A Delsarte–Yudin test of the axes through a cyclic code of length 8 and dimension 5 over GF(3) as a ground state of exp(−2r²) on ℝP¹⁵

N = 243 undirected axes in ℝ¹⁶ act as classical particles. Two at an angle θ have the distance r = sin θ. The energy E sums exp(−2r²) over all 29403 pairs, and E₀ is its minimum. The candidate is the axes through the sequences of length 8 over GF(3) that obey the linear recurrence with characteristic polynomial z⁵ + z⁴ + z³ + 2z² + 1, with each symbol replaced by a vertex of an equilateral triangle centred at 0 and the whole vector normalized.

Bounds are rounded outwards (lower ones down, upper ones up). Unlike other decimals, differences from a bound (also as percentages) use its printed value.

Words that differ in w places have the inner product 1 − (3/16)w. The code is linear, and listing it gives each word's partners as 16 at w = 3, 60 at w = 4, 48 at w = 5, 64 at w = 6, 48 at w = 7, 6 at w = 8. For axes these inner products are squared.

With t = cos²θ, a pair has f(t) = exp(2t − 2). The zonal polynomials of ℝP¹⁵ are P₁ = (16t − 1)/15, P₂ = (120t² − 36t + 1)/85, P₃ = (704t³ − 440t² + 60t − 1)/323, … Decimals are calculated from unrounded values, and then rounded.
t | partners n | f | P₁ | P₂ | P₃
1/256 | 48 | 0.1363967 | −1/16 | 83/8192 | −0.0023910
1/64 | 64 | 0.1396313 | −1/20 | 239/43520 | −685/1323008
1/16 | 60 | 0.153355 | 0 | −5/544 | 77/20672
25/256 | 48 | 0.1645259 | 3/80 | −11233/696320 | 0.0040832
49/256 | 16 | 0.1984561 | 11/80 | −12241/696320 | −0.0021637
1/4 | 6 | 0.2231302 | 1/5 | −1/170 | −5/646
So E/N = ½ Σ n f = 18.54803. The candidate's structure factors S_k = 1 + Σ n P_k are S₁ = 0, S₂ = 1701/8704, S₃ = 1.1905, so it's a 1-design. Any configuration's S_k are sums of squares, and for h = Σ c_k P_k,
2E/N = 243c₀ − h(1) + Σ n (f − h) + Σ_(k≥1) c_k S_k.
A bound needs h ≤ f and c₁, c₂, … ≥ 0.

In an ideal 2-design, the 242 partners would have Σt = 227/16, Σt² = 49/32. Radau quadrature puts them at 0 and the root of 454t − 49, that is at 0, 0.1079, with weights 110.55, 131.45. Let h touch f nearby. The divided differences of f at 0, 1/9, 1/9 are
order 0: 0.1353353, 0.1690133, 0.1690133
order 1: 0.3031023, 0.3380266
order 2: 0.3143191
Newton's products expand as
t = 1/16 + (15/16) P₁
t(t − 1/9) = 1/288 + (17/96) P₁ + (17/24) P₂
So h = 0.1553706 + 0.3398191 P₁ + 0.2226427 P₂. The slack f − h = t(t − 1/9)² f⁽³⁾(ξ)/6 is nonnegative, like every derivative of f. Hence E₀/N ≥ (243c₀ − h(1))/2 ≈ (243 × 0.1553706 − 0.717832)/2, and
18.5186 ≤ E₀/N ≤ 18.5481.

These bounds differ by 0.0295, which is 10% of the 0.283 saved over random positions. Of the slack, 0.7% comes from t = 1/256, 3.2% from t = 1/64, 3.1% from t = 1/16, 0.3% from t = 25/256, 7.5% from t = 49/256, 11.3% from t = 1/4 and 73.9% from S₂. The candidate is not a ground state: numerical descent reaches a verified E/N ≤ 18.5225, which is below the candidate's E/N by 0.0255, or 86% of the gap. So 18.5186 ≤ E₀/N ≤ 18.5225.

Lower degrees give 18.41 (degree 1, contacts at 0.059).